Exact dimer ground states of a spin-(½, ½, 1, 1) chain with two dimers per cell

Each cell n ∈ ℤ has spins aₙ, bₙ, cₙ and dₙ of lengths ½, ½, 1 and 1 (ħ = 1), in that order. With Tₙ = aₙ + bₙ and Uₙ = cₙ + dₙ,

H = D + λV, D = Σₙ [0.5 Tₙ² + 0.5 Uₙ²], V = Σₙ [aₙ·Uₙ − bₙ·Uₙ + cₙ₊₁·Uₙ].

Singlets on these dimers have energy 0. Bracket the range −λ₋ ≤ λ ≤ λ₊ in which no state is lower.

Bounds are rounded outwards (lower ones down, upper ones up), but values after ≈ are rounded to the nearest. Percentages come from the printed bounds.

If C is a spin, or a sum of spins, outside a dimer of total spin T, and has length at most ℓ, then −r T²/2 ≤ C·T ≤ ℓ T²/2, with r = 1 for ℓ = ½ and ℓ + 1 otherwise, the triplet being the worst case. H ≥ 0 as long as each dimer's term in D pays for its terms in λV.

For λ > 0, the terms of V, grouped by dimer, obey (aₙ + cₙ₊₁)·Uₙ − bₙ·Uₙ ≥ −(5/2 + 1/2) Uₙ²/2, so λ₊ ≥ 1/3. H is also the sum of the translates of

0.5 T₂² + 0.3 U₁² + 0.2 U₂² + λ[a₂·U₂ − b₂·U₂ + c₂·U₁],

which on c₁…d₂ first turns negative at |λ| = 0.5566 for total spin 0, 0.4328 for 1, 0.6205 for 2 and 0.8986 for 3 (and no sooner for any other), so λ₊ ≥ 0.432.

Any state with ⟨λV⟩ < 0 wins once |λ| > ⟨D⟩/|⟨V⟩|. Trial states that gained little or nothing are left out. As a product state that repeats every two cells, couple a₁ + c₂ (spin 3/2) with d₁ to total spin ½, pointing up, so that ⟨a₁·d₁⟩ = −5/6, ⟨d₁·c₂⟩ = −5/3, ⟨aᶻ₁⟩ = 5/18, ⟨cᶻ₂⟩ = 5/9 and ⟨dᶻ₁⟩ = −1/3; couple b₂ + d₂ (spin 3/2) with a₂ to total spin 1, pointing up, so that ⟨a₂·b₂⟩ = −5/12, ⟨a₂·d₂⟩ = −5/6, ⟨bᶻ₂⟩ = 5/12, ⟨dᶻ₂⟩ = 5/6 and ⟨aᶻ₂⟩ = −1/4; point b₁, c₁ down. Per cell this has ⟨D⟩ = 155/54 and ⟨V⟩ = −383/108, so λ₊ ≤ 310/383 ≈ 0.8094. The best state of a finite run, with singlets elsewhere, gives λ₊ ≤ 0.8059 on c₁…d₂ (total spin 1) and 0.6045 on a₁…d₂ (1). Matrix-product states of bond dimension χ give λ₊ ≤ 0.8821/1.6589 ≤ 0.5318 (χ = 8), 0.7961/1.5575 ≤ 0.5112 (χ = 16) and 0.8094/1.5888 ≤ 0.5095 (χ = 32). Sharing each term among its copies in a cluster, equally or optimally, gives these lower bounds on λ₊:

best cluster tried of each length | equal shares | optimized | short of 0.5095 by | time
c₁…d₂ | 0.425 | 0.432 | 15% | 0.03 s
b₁…d₂ | 0.406 | 0.435 | 15% | 0.06 s
a₁…d₂ | 0.404 | 0.440 | 14% | 0.1 s
c₁…c₃ | 0.295 | 0.473 | 7.2% | 0.9 s
b₁…c₃ | 0.333 | 0.475 | 6.8% | 6 s

So 0.475 ≤ λ₊ ≤ 0.5095. The lower bound comes from the row b₁…c₃, and the upper from the state with χ = 32, by separate certificates that are not printed.

For λ < 0, the terms of −V, grouped by dimer, obey bₙ·Uₙ − (aₙ + cₙ₊₁)·Uₙ ≥ −(1 + 3/2) Uₙ²/2, so λ₋ ≥ 2/5.

As a product state that repeats every cell, couple a₁ + d₁ (spin 3/2) with b₁ to total spin 1, pointing up, so that ⟨a₁·b₁⟩ = −5/12, ⟨b₁·d₁⟩ = −5/6, ⟨aᶻ₁⟩ = 5/12, ⟨dᶻ₁⟩ = 5/6 and ⟨bᶻ₁⟩ = −1/4; point c₁ up. Per cell this has ⟨D⟩ = 19/6 and ⟨V⟩ = 23/6, so λ₋ ≤ 19/23 ≈ 0.8261. Finite runs give λ₋ ≤ 0.6817 on a₁…d₂ (total spin 1). Matrix-product states give λ₋ ≤ 0.9270/1.4571 ≤ 0.6362 (χ = 8), 0.8456/1.3490 ≤ 0.6269 (χ = 16) and 0.8191/1.3098 ≤ 0.6254 (χ = 32). Clusters give these lower bounds on λ₋:

best cluster tried of each length | equal shares | optimized | short of 0.6254 by | time
c₁…d₂ | 0.572 | 0.584 | 6.6% | 0.03 s
c₁…a₃ | 0.572 | 0.584 | 6.6% | 0.06 s
a₁…d₂ | 0.491 | 0.594 | 5.0% | 0.1 s
a₁…a₃ | 0.491 | 0.594 | 5.0% | 0.5 s
d₁…a₄ | 0.491 | 0.594 | 5.0% | 6 s

So 0.594 ≤ λ₋ ≤ 0.6254. The lower bound comes from the row a₁…d₂, and the upper from the state with χ = 32, by separate certificates that are not printed.